H₆⁵⁺ as a chain of three pairs, lowest π state: a lower bound from the local energy of a combination of Slater functions

An electron moves around these fixed nuclei, with positions (x, y, z) in bohr:
  1: charge 1 at (0, 0, −5.8)
  2: charge 1 at (0, 0, −3.8)
  3: charge 1 at (0, 0, −1)
  4: charge 1 at (0, 0, 1)
  5: charge 1 at (0, 0, 3.8)
  6: charge 1 at (0, 0, 5.8)
E is the lowest level that is odd in x. In atomic units, without the constant repulsion between the nuclei, H = −∇²/2 + V, where V is the sum over the nuclei of −(charge)/(distance from the nucleus). The lowest such state is χ = x times a positive function, as it has no nodes beyond those that its symmetry forces. Since ∇²χ = 0, ∇²(χf) = χΔf, where Δf = ∇²f + 2∇χ·∇f/χ.
A variational calculation with many Gaussians gives E ≈ −1.2493 (computed). The task is to prove a lower bound without a basis set.

Terms that are alike share a coefficient, and are written as sums:
  Σ is over all the nuclei
  Σ_A is over nuclei 1 and 6
  Σ_B is over nuclei 2 and 5
  Σ_C is over nuclei 3 and 4
  Σ_K is over the pairs (1, 2) and (6, 5), 2.0 apart
  Σ_L is over the pair (3, 4), 2.0 apart
  Σ_M is over the pairs (2, 3) and (5, 4), 2.8 apart
Inside a sum, a is the electron's distance from the first nucleus and b from the second. So |∇a| = 1 and Δa = 4/a, and c = ∇a·∇b is the cosine of the angle between the directions to the two nuclei. Also r² = x² + y² + z².

For a positive function P, which may have cusps but no kink across a surface, the local energy of φ = χP is
  W = Hφ/φ = V − ΔP/(2P).
For any state ψ of this symmetry, integration by parts gives ⟨ψ|H − W|ψ⟩ = ∫|∇ψ − ψ∇φ/φ|²/2 ≥ 0, so E ≥ inf W (Barta's inequality). If P is a linear combination of fixed functions, W ≥ a given bound is one linear constraint on the coefficients for each point, so the best bound comes from linear programs, and needs no integrals. Only a few constraints are active. Adding a multiple of f to P changes W at the rate ((V − W)f − Δf/2)/P. The sum of these rates, weighted by the active constraints' Lagrange multipliers, is the rate at which the best bound starts to change, so it gives the coefficient's sign. The exception is an f that outgrows P far away, as a negative coefficient would then make P negative. Limits are for ε → 0⁺. Where W diverges, the constraint is that its leading coefficient is not negative, and the rates are those of that coefficient. The rates use the printed coefficients. Multipliers and optimized values are only computed. The multipliers add up to 1, apart from those where W diverges, and negligible ones are left out. “Proved” means that P > 0 and W ≥ the bound were verified for all configurations by interval arithmetic on boxes, with 1/r as a coordinate far away, and with each pole bounded through its coefficient. Proved bounds are rounded down, and the gaps and their percentages come from the bounds and E as printed.

Far away, W tends to −k²/2 if P falls off as exp(−kr), so the bound can only approach E if k ≤ √(−2E) ≈ 1.58. Start with equal orbitals on all the nuclei, P = Σ(exp(−1.4a)). At a nucleus, W has a pole with coefficient 2.8/P minus the charge. For one nucleus of each kind:
  nucleus 1: P ≈ 1.062, coefficient 1.637
  nucleus 2: P ≈ 1.082, coefficient 1.588
  nucleus 3: P ≈ 1.083, coefficient 1.585
No pole is negative, and E ≥ −1.49 is proved, which leaves a gap of 0.24 to the computed E. W is lowest at (2.5, 0, 2.2), 2.8 from nucleus 4, which is constraint (1).

Each new term comes from a scan of simple ones, with exponents and constants sized from the variational calculation. Every candidate in turn is added, with all the coefficients roughly optimized, and is set aside if that fails or makes them very large. One of the rest is picked by how close its bound comes to the computed E, with a penalty for a long formula. The other candidates shown are sampled afterwards, favouring those that gain, but leaving out any that beat it or nearly tie. Pairs of the candidates shown are tried too, though some may be skipped. A pair is kept only if it looks clearly better than those tried that include the term picked and have no tiny coefficient. The search also tries dropping a term that it added earlier. These tries are reported only when they are adopted.

Round 1. About 100 candidates are tried for a term βf, including these:
  f = Σ_C(a exp(−1.4a)), Δf = Σ_C((4/a − 8.4 + 1.96a) exp(−1.4a)). It outgrows P far away, so β ≥ 0.
  f = Σ_M(ab exp(−0.7a − 0.7b)), Δf = Σ_M((4a/b + 4b/a − 1.4a(3 + c) − 1.4b(3 + c) + 2c + 0.98ab(1 + c)) exp(−0.7a − 0.7b)). It outgrows P far away, so β ≥ 0.
  f = Σ_L(exp(−1.4b)/(5 + a) + exp(−1.4a)/(5 + b)), Δf = Σ_L((−5.6/(a(5 + b)) + 1.96/(5 + b) − 4/(b(5 + b)²) + 2.8c/(5 + b)² + 2/(5 + b)³) exp(−1.4a) + (−5.6/(b(5 + a)) + 1.96/(5 + a) − 4/(a(5 + a)²) + 2.8c/(5 + a)² + 2/(5 + a)³) exp(−1.4b)).
  f = Σ_L(exp(−1.4b)/(2 + a) + exp(−1.4a)/(2 + b)), Δf = Σ_L((−5.6/(a(2 + b)) + 1.96/(2 + b) − 4/(b(2 + b)²) + 2.8c/(2 + b)² + 2/(2 + b)³) exp(−1.4a) + (−5.6/(b(2 + a)) + 1.96/(2 + a) − 4/(a(2 + a)²) + 2.8c/(2 + a)² + 2/(2 + a)³) exp(−1.4b)).
With all the coefficients optimized again:
  f | rate at (1) | best β | bound
  Σ_C(a exp(−1.4a)) | 0.42 | 0.81 | −1.400
  Σ_M(ab exp(−0.7a − 0.7b)) | 1.6 | 0.15 | −1.428
  Σ_L(exp(−1.4b)/(5 + a) + exp(−1.4a)/(5 + b)) | −0.0048 | −2.4 | −1.474
  Σ_L(exp(−1.4b)/(2 + a) + exp(−1.4a)/(2 + b)) | −0.013 | −0.81 | −1.475
Keep Σ_C(a exp(−1.4a)), so that P = Σ(exp(−1.4a)) + β Σ_C(a exp(−1.4a)).
With β = 0.8, E ≥ −1.401 is proved, which leaves a gap of 0.15.
At the optimum, the active constraints are:
  (1) (1.7, 0, 2.8), 2.0 from nucleus 5: multiplier 1
  (2) (ε, 0, 1), on nucleus 4: the coefficient of 1/ε in W, multiplier 0.0087

Round 2. About 100 candidates are tried for a term γf, including these:
  f = Σ_K(ab exp(−2a − 2b)), Δf = Σ_K((4a/b + 4b/a − 12a − 12b + 2c + 8ab − 4ac − 4bc + 8abc) exp(−2a − 2b)).
  f = Σ_K(a exp(−1.4b)), Δf = Σ_K((4/a − 5.6a/b + 1.96a − 2.8c) exp(−1.4b)).
  f = Σ_C(exp(−1.4a)), Δf = Σ_C((1.96 − 5.6/a) exp(−1.4a)).
  f = Σ_K(a² exp(−1.4b)), Δf = Σ_K((10 − 5.6a²/b + 1.96a² − 5.6ac) exp(−1.4b)). It outgrows P far away, so γ ≥ 0.
With all the coefficients optimized again:
  f | rates at (1), (2) | weighted sum | best γ | bound
  Σ_K(ab exp(−2a − 2b)) | −0.0018, −0.0000029 | −0.0018 | −3.6 | −1.394
  Σ_K(a exp(−1.4b)) | 0.39, −0.089 | 0.39 | 0.33 | −1.349
  Σ_C(exp(−1.4a)) | −0.037, 1.5 | −0.024 | −0.30 | −1.396
  Σ_K(a² exp(−1.4b)) | 1.8, −0.44 | 1.8 | 0.070 | −1.332
Keep Σ_K(a² exp(−1.4b)), so that P = Σ(exp(−1.4a)) + β Σ_C(a exp(−1.4a)) + γ Σ_K(a² exp(−1.4b)).
With γ = 0.07 and β = 0.55, E ≥ −1.333 is proved, which leaves a gap of 0.084.
At the optimum, the active constraints are:
  (1) (1.8, 0, 2.3), 2.2 from nucleus 4: multiplier 0.46
  (2) (0, 0, 0), 1.0 from nuclei 3 and 4: multiplier 0.29
  (3) (2.1, 0, 0), 2.3 from nuclei 3 and 4: multiplier 0.25

Round 3. So far k = 1.4. Try other values in P = Σ(exp(−ka)) + β Σ_C(a exp(−ka)) + γ Σ_K(a² exp(−kb)), optimizing the coefficients for each:
  k = 1.1: −1.399
  k = 1.2: −1.380
  k = 1.3: −1.354
  k = 1.4: −1.332
  k = 1.5: −1.356
So k stays at 1.4.

Round 4. About 100 candidates are tried for a term δf, including these:
  f = Σ_K(exp(−0.7a − 0.7b)/(a + b)), Δf = Σ_K((−2.8/(a(a + b)) − 2.8/(b(a + b)) + 0.98(1 + c)/(a + b) − 4/(a(a + b)²) − 4/(b(a + b)²) + 2.8(1 + c)/(a + b)² + 4(1 + c)/(a + b)³) exp(−0.7a − 0.7b)).
  f = Σ_M(b exp(−1.4a)), Δf = Σ_M((4/b − 5.6b/a + 1.96b − 2.8c) exp(−1.4a)).
  f = Σ_L(exp(−2a − 2b)), Δf = Σ_L((−8/a − 8/b + 8 + 8c) exp(−2a − 2b)).
  f = Σ_K(ab exp(−0.7a − 0.7b)), Δf = Σ_K((4a/b + 4b/a − 1.4a(3 + c) − 1.4b(3 + c) + 2c + 0.98ab(1 + c)) exp(−0.7a − 0.7b)).
With all the coefficients optimized again:
  f | rates at (1), (2), (3) | weighted sum | best δ | bound
  Σ_K(exp(−0.7a − 0.7b)/(a + b)) | −0.0063, −0.00068, −0.00061 | −0.0032 | no gain (meaning under about 1% of what is left to gain)
  Σ_M(b exp(−1.4a)) | −0.16, −0.029, −0.029 | −0.089 | −0.044 | −1.329
  Σ_L(exp(−2a − 2b)) | −0.00016, 0.15, −0.0016 | 0.043 | 0.60 | −1.320
  Σ_K(ab exp(−0.7a − 0.7b)) | −0.011, −0.10, −0.069 | −0.051 | −0.018 | −1.331
Keep Σ_L(exp(−2a − 2b)), so that P = Σ(exp(−1.4a)) + β Σ_C(a exp(−1.4a)) + γ Σ_K(a² exp(−1.4b)) + δ Σ_L(exp(−2a − 2b)).
With δ = 0.6, γ = 0.08 and β = 0.7, E ≥ −1.322 is proved, which leaves a gap of 0.073.
At the optimum, the active constraints are:
  (1) (1.76, 0, 2.35), 2.2 from nucleus 4: multiplier 0.584
  (2) (1.6, 0, 4.6), 1.8 from nucleus 5: multiplier 0.41
  (3) (0.9, 0, 0), 1.3 from nuclei 3 and 4: multiplier 0.006

Round 5. About 100 candidates are tried for a term ηf, including these:
  f = Σ_K(a exp(−1.4b)).
  f = Σ_M(ab exp(−0.7a − 0.7b)).
  f = Σ_B(exp(−4a)), Δf = Σ_B((16 − 16/a) exp(−4a)).
  f = Σ_B(a² exp(−4a)), Δf = Σ_B((10 − 32a + 16a²) exp(−4a)).
  f = Σ_B(exp(−2a)), Δf = Σ_B((4 − 8/a) exp(−2a)).
  f = Σ_K((b − a) exp(−1.4b)), Δf = Σ_K((−4/a + 4/b − 8.4 + 5.6a/b − 1.96a + 1.96b + 2.8c) exp(−1.4b)).
With all the coefficients optimized again:
  f | rates at (1), (2), (3) | weighted sum | best η | bound
  Σ_K(a exp(−1.4b)) | 0.051, 0.017, −0.087 | 0.036 | 0.091 | −1.318
  Σ_M(ab exp(−0.7a − 0.7b)) | 0.16, 0.017, −0.27 | 0.099 | 0.028 | −1.318
  Σ_B(exp(−4a)) | −0.0023, −0.016, −0.0000037 | −0.0079 | −0.32 | −1.317
  Σ_B(a² exp(−4a)) | −0.0058, −0.013, −0.000042 | −0.0087 | −1.3 | −1.313
  Σ_B(exp(−2a)) | −0.028, −0.022, −0.0026 | −0.025 | −0.41 | −1.311
  Σ_K((b − a) exp(−1.4b)) | −0.0089, 0.27, 0.032 | 0.11 | 0.21 | −1.314
Keep Σ_B(exp(−2a)), so that P = Σ(exp(−1.4a)) + β Σ_C(a exp(−1.4a)) + γ Σ_K(a² exp(−1.4b)) + δ Σ_L(exp(−2a − 2b)) + η Σ_B(exp(−2a)).
With η = −0.4, δ = 2, γ = 0.07 and β = 0.8, E ≥ −1.313 is proved, which leaves a gap of 0.064.

Round 6. About 100 candidates are tried for a term ζf, including these:
  f = Σ_M((a − b)² exp(−0.7a − 0.7b)), Δf = Σ_M((8(a − b)/a − 2.8(a − b)²/a − 8(a − b)/b − 2.8(a − b)²/b + 4(1 − c) + 0.98(1 + c)(a − b)²) exp(−0.7a − 0.7b)).
  f = Σ_A(a² exp(−1.4a)), Δf = Σ_A((10 − 11.2a + 1.96a²) exp(−1.4a)).
  f = Σ_C(a² exp(−4a)), Δf = Σ_C((10 − 32a + 16a²) exp(−4a)).
  f = Σ_M((a + b) exp(−0.7a − 0.7b)), Δf = Σ_M((4/a − 2.8(a + b)/a + 4/b − 2.8(a + b)/b − 2.8(1 + c) + 0.98(1 + c)(a + b)) exp(−0.7a − 0.7b)).
With all the coefficients optimized again:
  f | best ζ | bound
  Σ_M((a − b)² exp(−0.7a − 0.7b)) | −0.085 | −1.307
  Σ_A(a² exp(−1.4a)) | no gain
  Σ_C(a² exp(−4a)) | −1.9 | −1.304
  Σ_M((a + b) exp(−0.7a − 0.7b)) | 0.068 | −1.309
Keep Σ_C(a² exp(−4a)), so that P = Σ(exp(−1.4a)) + β Σ_C(a exp(−1.4a)) + γ Σ_K(a² exp(−1.4b)) + δ Σ_L(exp(−2a − 2b)) + η Σ_B(exp(−2a)) + ζ Σ_C(a² exp(−4a)).
With ζ = −1.9, η = −0.4, δ = 3, γ = 0.072 and β = 0.7, E ≥ −1.306 is proved, which leaves a gap of 0.057.

Round 7. About 100 candidates are tried for a term κf, including these:
  f = Σ_C(a² exp(−1.4a)), Δf = Σ_C((10 − 11.2a + 1.96a²) exp(−1.4a)).
  f = Σ_K(b² exp(−1.4a)), Δf = Σ_K((10 − 5.6b²/a + 1.96b² − 5.6bc) exp(−1.4a)).
  f = Σ_K((a + b)² exp(−0.7a − 0.7b)), Δf = Σ_K((8(a + b)/a − 2.8(a + b)²/a + 8(a + b)/b − 2.8(a + b)²/b + 4(1 + c) − 5.6(1 + c)(a + b) + 0.98(1 + c)(a + b)²) exp(−0.7a − 0.7b)).
  f = Σ_K(b exp(−1.4a)), Δf = Σ_K((4/b − 5.6b/a + 1.96b − 2.8c) exp(−1.4a)).
  f = Σ_M((a − b)² exp(−0.7a − 0.7b)).
  f = Σ_K((a − b)² exp(−0.7a − 0.7b)), Δf = Σ_K((8(a − b)/a − 2.8(a − b)²/a − 8(a − b)/b − 2.8(a − b)²/b + 4(1 − c) + 0.98(1 + c)(a − b)²) exp(−0.7a − 0.7b)).
With all the coefficients optimized again:
  f | best κ | bound
  Σ_C(a² exp(−1.4a)) | no gain
  Σ_K(b² exp(−1.4a)) | −0.0043 | −1.302
  Σ_K((a + b)² exp(−0.7a − 0.7b)) | −0.0039 | −1.303
  Σ_K(b exp(−1.4a)) | −0.098 | −1.294
  Σ_M((a − b)² exp(−0.7a − 0.7b)) | −0.082 | −1.298
  Σ_K((a − b)² exp(−0.7a − 0.7b)) | −0.17 | −1.295
Keep Σ_K(b exp(−1.4a)), so that P = Σ(exp(−1.4a)) + β Σ_C(a exp(−1.4a)) + γ Σ_K(a² exp(−1.4b)) + δ Σ_L(exp(−2a − 2b)) + η Σ_B(exp(−2a)) + ζ Σ_C(a² exp(−4a)) + κ Σ_K(b exp(−1.4a)).
With κ = −0.098, ζ = −1.6, η = −0.6, δ = 4, γ = 0.073 and β = 0.89, E ≥ −1.295 is proved, which leaves a gap of 0.046.

In all, P = Σ(exp(−1.4a)) + 0.89 Σ_C(a exp(−1.4a)) + 0.073 Σ_K(a² exp(−1.4b)) + 4 Σ_L(exp(−2a − 2b)) − 0.6 Σ_B(exp(−2a)) − 1.6 Σ_C(a² exp(−4a)) − 0.098 Σ_K(b exp(−1.4a))
gives E ≥ −1.295. The gap is 3.7% of the binding energy, −E.